Building a superpotential for the isochrone potential in four dimensions, one function at a time

In the continuum in four dimensions, H = −½∇² + V(r) (ħ = 1, unit mass), with V(r) = −4/(1 + √(1 + r²)). Bound the lowest level E with ℓ = 0 and with ℓ = 2 by factorizing H. Errors are relative to the binding energy.

Bounds are rounded outwards (lower ones down, upper ones up). Errors come from the printed numbers, unless stated otherwise.

For ℓ = 0 and any φ(r), let A = d/dr − 3/(2r) + φ. On reduced radial functions H = ½A†A + L, where L = V + ½(φ′ + 3φ/r − φ²), so E ≥ inf L (Barta), as A†A ≥ 0. If the solution of Au = 0 has a finite norm and energy, it gives the upper bound ⟨L⟩. Maximizing inf L is a convex problem. Of 27 candidate terms, each step adds the one that does best and can be rounded and proved in interval arithmetic, with near ties going to the shorter formula. A few of the others, picked by rank, are compared with it, using unrounded and uncertified optima. The tables give each step's bounds, L at a few radii, and the time to round and prove the lower bound. Errors are measured from the middle of the node count's interval.

1. Alone, r/√(4 + r²) leaves an error of 2.7%. Using r e^(−0.2r) instead would make it 2.1 times as large, and using r/(4 + r²) instead would make it 4.3 times as large. With φ = 1.12r/√(4 + r²), L = 2.24/√(4 + r²) − 4/(1 + √(1 + r²)) − 0.6272r²/(4 + r²) − 0.56r²/(4 + r²)^(3/2) ≥ −0.884, tightest at r ≈ 3.5. Here u = r^(3/2) exp(−1.12√(4 + r²)).
2. Adding r e^(−2r) removes 77% of the error. That gain would be 97% as large with e^(−2r), 94% with 1/r and 69% with r e^(−4r²). With φ = 1.054r/√(4 + r²) + 0.12r e^(−2r), L = 2.108/√(4 + r²) − 4/(1 + √(1 + r²)) − 0.555458r²/(4 + r²) − 0.527r²/(4 + r²)^(3/2) + 0.24e^(−2r) − 0.12r e^(−2r) − 0.12648r²e^(−2r)/√(4 + r²) − 0.0072r²e^(−4r) ≥ −0.8661, tightest at r ≈ 2.4. Here u = r^(3/2) exp(−1.054√(4 + r²) + 0.03e^(−2r) + 0.06r e^(−2r)).
3. Adding r/√(100 + r²) removes 66% of the error. That gain would be 92% as large with r/(100 + r²), under 1% with 1/√r and under 1% with a constant. With φ = 0.98r/√(4 + r²) + 0.22r e^(−2r) + 0.283r/√(100 + r²), φ′ = 3.92/(4 + r²)^(3/2) + 0.22(1 − 2r)e^(−2r) + 28.3/(100 + r²)^(3/2) and L ≥ −0.8626, tightest at r ≈ 1.2 and 3.2.

A validated node count gives −0.86078757 < E < −0.86078756.
step | lower | error | upper | error | L(0.5) | L(1.4) | L(2.3) | L(3.4) | L(6) | time
1 | −0.884 | 2.7% | −0.86028 | 0.059% | −0.855 | −0.834 | −0.867 | −0.884 | −0.855 | 30 ms
2 | −0.8661 | 0.62% | −0.86056 | 0.026% | −0.8534 | −0.8624 | −0.8660 | −0.8584 | −0.8064 | 60 ms
3 | −0.8626 | 0.21% | −0.8607781 | 0.0011% | −0.8166 | −0.8619 | −0.8614 | −0.8625 | −0.8574 | 0.1 s

Refitting without one term multiplies the final unrounded error by 190 (r/√(4 + r²)), 10 (r e^(−2r)) and 3.0 (r/√(100 + r²)). At step 3 the dual optimum (uncertified), the lowest-energy distribution that these terms can't rule out, puts probabilities 0.373 and 0.627 at r ≈ 1.19 and 3.07. Its ⟨r⟩ ≈ 2.37 and ⟨V⟩ ≈ −1.18 compare with the true 2.38 and −1.17.

For ℓ = 2, L = V + ½(φ′ + 7φ/r − φ²).

1. Alone, r/√(1 + r²) leaves an error of 3.4%. Using a constant instead would make it 1.2 times as large, and using r e^(−0.2r) instead would make it 1.9 times as large. With φ = 0.74r/√(1 + r²), L = 2.96/√(1 + r²) − 4/(1 + √(1 + r²)) − 0.2738r²/(1 + r²) − 0.37r²/(1 + r²)^(3/2) ≥ −0.409, tightest at r ≈ 4.8. Here u = r^(7/2) exp(−0.74√(1 + r²)).
2. Adding r/√(25 + r²) removes 95% of the error. That gain would be 96% as large with r e^(−0.1r). With φ = 0.45r/√(1 + r²) + 0.3858r/√(25 + r²), L = 1.8/√(1 + r²) − 4/(1 + √(1 + r²)) + 1.5432/√(25 + r²) − 0.10125r²/(1 + r²) − 0.17361r²/√(25 + 26r² + r⁴) − 0.07442082r²/(25 + r²) − 0.225r²/(1 + r²)^(3/2) − 0.1929r²/(25 + r²)^(3/2) ≥ −0.39607, tightest at r ≈ 3.5 and 7.5. Here u = r^(7/2) exp(−0.3858√(25 + r²) − 0.45√(1 + r²)).
3. Adding r/(1 + r²) removes 62% of the error. That gain would be 40% as large with r e^(−r). With φ = 0.59r/√(1 + r²) + 0.254r/√(25 + r²) − 0.2384r/(1 + r²), φ′ = 0.59/(1 + r²)^(3/2) + 6.35/(25 + r²)^(3/2) + 0.2384(1 + r)(r − 1)/(1 + r²)² and L ≥ −0.39565, tightest at r ≈ 3.2 and 6.5.

A validated node count gives −0.395390170 < E < −0.395390169.
step | lower | error | upper | error | L(2) | L(3.7) | L(5.3) | L(7.3) | L(10) | time
1 | −0.409 | 3.4% | −0.3943 | 0.28% | −0.264 | −0.401 | −0.407 | −0.394 | −0.375 | 30 ms
2 | −0.39607 | 0.17% | −0.395379 | 0.0028% | −0.3789 | −0.39602 | −0.39563 | −0.39606 | −0.39512 | 60 ms
3 | −0.39565 | 0.066% | −0.39538917 | 0.00025% | −0.39205 | −0.39555 | −0.39552 | −0.39556 | −0.39411 | 90 ms

At step 2 the dual optimum (uncertified), the lowest-energy distribution that these terms can't rule out, puts probabilities 0.48 and 0.52 at r ≈ 3.64 and 7.24. Its ⟨r⟩ ≈ 5.51 and ⟨V⟩ ≈ −0.652 compare with the true 5.49 and −0.650.

These factorizations alone put the excitation energy between 0.4651 and 0.4673.